The ground-state spin of Fe₈ as a polyhedron of 8 triangles and 1 hexagon

All 8 sites are Fe³⁺ (s = 5/2). H = Σ J Sᵢ·Sⱼ over 15 bonds (model values, cm⁻¹):
J = 60 on 1–4, 2–8, 4–5, 6–8
J = 40 on 1–3, 2–3, 3–7, 5–7, 6–7
J = 10 on 1–2, 3–4, 3–8, 4–7, 5–6, 7–8
Without diagonalizing, which total spin from 0 to 20 has the least energy E(S)? M is the total Sᶻ.

Bounds are rounded outwards (lower ones down, upper ones up). Differences and the percentage come from the printed bounds.

Lieb–Mattis fails on the loop 1–2–3–1, with its 3 antiferromagnetic bonds. A best collinear state turns 2, 3, 4, 6 down and frustrates 2–3, 3–4, 5–7, 7–8, for an energy −3125 + 2×625 = −1875 and |M| = 0.

S(A) sums the spins on the sites A, and a ⊗ b → c gives the sizes of two spins and of their sum. In a coupled state Sᵢ acts as gᵢS(A) (projection theorem), with g = 1 at first. Joining A to B adds the energy K times the product S(A)·S(B), where K = Σ J gᵢgⱼ over the bonds between them:
  Align S(2,6) to 5: g = 1/2.
  Align S(4,7) to 5: g = 1/2, inner bonds 10×6.25 = 62.5.
  S(2,6) with S₈, 5 ⊗ 5/2 → 5/2: product (8.75 − 30 − 8.75)/2 = −15, K = 2×60×(1/2) = 60, energy −900; g scales by (30 − 15)/8.75 = 12/7 and −5/7.
  S(4,7) with S₅, 5 ⊗ 5/2 → 5/2: product (8.75 − 30 − 8.75)/2 = −15, K = 60×(1/2) + 40×(1/2) = 50, energy −750; g scales by (30 − 15)/8.75 = 12/7 and −5/7.
  S₁ with S(4,5,7), 5/2 ⊗ 5/2 → 1: product (2 − 8.75 − 8.75)/2 = −7.75, K = 60×(6/7) = 360/7, energy −2790/7; g scales by 1/2 and 1/2.
  S(1,4,5,7) with S(2,6,8), 1 ⊗ 5/2 → 7/2: product (15.75 − 2 − 8.75)/2 = 2.5, K = 10×(1/2)×(6/7) + 10×(−5/14)×(6/7) + 40×(3/7)×(6/7) + 10×(−5/7)×(3/7) = 90/7, energy 225/7; g scales by (2 + 2.5)/15.75 = 2/7 and 5/7.
  S(1,2,4…8) with S₃, 7/2 ⊗ 5/2 → 1: product (2 − 15.75 − 8.75)/2 = −11.25, K = 40×(1/7) + 40×(30/49) + 10×(6/49) + 40×(6/49) + 10×(−25/49) = 1530/49, energy −34425/98.
So min E ≤ 62.5 − 900 − 750 − 2790/7 + 225/7 − 34425/98 < −2305.2, with S = 1. A matrix-product state certifies E(0) ≤ −2553.5. Any sector with a lower bound above that is out.

Split H − 240M into solvable pieces, whose minima add up to a lower bound. M′ is a piece's own M:
  20 S₁·S₃ − 40M′ is least at 5/2 ⊗ 5/2 → 1: 20×(−7.75) − 40×1 = −195; likewise S₂·S₃, S₅·S₇ and S₆·S₇
  25 S₁·S₄ − 50M′ is least at 5/2 ⊗ 5/2 → 1: 25×(−7.75) − 50×1 = −243.75; likewise S₂·S₈, S₄·S₅ and S₆·S₈
  40 S₃·S₇ − 75M′ is least at 5/2 ⊗ 5/2 → 1: 40×(−7.75) − 75×1 = −385
  25 S₄·S(1,5) − 90M′ is least at 5/2 ⊗ 5 → 7/2: 25×(−11.5) − 90×(7/2) = −602.5; likewise S₈·S(2,6)
  5 S(1,2,3)² − 35M′ is least at spin 5/2: 5×8.75 − 35×(5/2) = −43.75; likewise S(5,6,7)²
  5 S(1,3,4)² − 25M′ is least at spin 3/2: 5×3.75 − 25×(3/2) = −18.75; likewise S(2,3,8)², S(4,5,7)² and S(6,7,8)²
Bonds in several pieces get their full J: 20 + 2×10 = 40 on 1–3; 2×25 + 10 = 60 on 1–4 (and bonds equivalent by symmetry). The pieces' fields total 90 + 50 + 40 + 35 + 25 = 240 on 1, 2, 5, 6; 75 + 2×40 + 35 + 2×25 = 240 on 3, 7; 90 + 2×50 + 2×25 = 240 on 4, 8. Subtract the squares' s(s+1) terms, 787.5. The sum is −4×195 − 4×243.75 − 385 − 2×602.5 − 2×43.75 − 4×18.75 − 787.5 = −4295, so at M = S, E(S) ≥ −4295 + 240S. That reaches −2553.5 at S ≈ 7.26, and excludes S ≥ 8.

A moment bound minimizes ⟨H⟩ requiring only ⟨O†O⟩ ≥ 0 for spin polynomials O of a given degree (at degree 3, scalars and vectors on connected sites), and that S² acts as S(S+1) in the moments used. Optimality adds two facts about a sector's lowest state: ⟨[H, Sᵢ·Sⱼ×Sₖ]⟩ = 0, and ⟨[O, [H, O]]⟩ ≥ 0 for O = Σ c Sᵢ·Sⱼ. Certified bounds on E(S) (costs are for S = 0), with a dash where one wasn't run:
S | multiplets | degree 1 (10 moments, <0.1 s) ≥ | degree 2 (128, <0.1 s) ≥ | + optimality (128, 0.1 s) ≥ | + degree 3 (800, 2 s) ≥ | trial ≤
0 | 2666 | −2959.6 | −2581.6 | −2576.4 | −2556.6 | −2553.5
1 | 7700 | −2945.0 | −2574.4 | −2570.7 | −2552.1 | −2541.1
2 | 11,900 | −2913.0 | −2553.6 | −2550.8 | – | –
3 | 14,875 | −2857.1 | −2509.3 | – | – | –
4 | 16,429 | −2770.4 | −2424.2 | – | – | –
5 | 16,576 | −2651.2 | −2299.6 | – | – | –
6 | 15,520 | −2501.1 | – | – | – | –
7 | 13,600 | −2321.5 | – | – | – | –
The spins not listed are already excluded.

Degree 1 removes S = 6 and 7; degree 2 removes S = 3, 4 and 5; optimality removes S = 2; degree 3 removes S = 1. E(0) is enclosed to 3.1 cm⁻¹ (0.12% of 2553.5). So the ground state has S = 0, as the collinear state suggests. The lowest level of another spin lies between −2552.1 + 2553.5 = 1.4 and −2541.1 + 2556.6 = 15.5 cm⁻¹ higher.

Uncertified, symmetrized ⟨Sᵢ·Sⱼ⟩ at S = 0 in the last relaxation (trial state in brackets), for one bond of each symmetry class: −2.67 (−2.75) on 1–2, −3.89 (−3.85) on 1–3, −6.77 (−6.77) on 1–4, 0.46 (0.43) on 3–4, −6.83 (−6.88) on 3–7.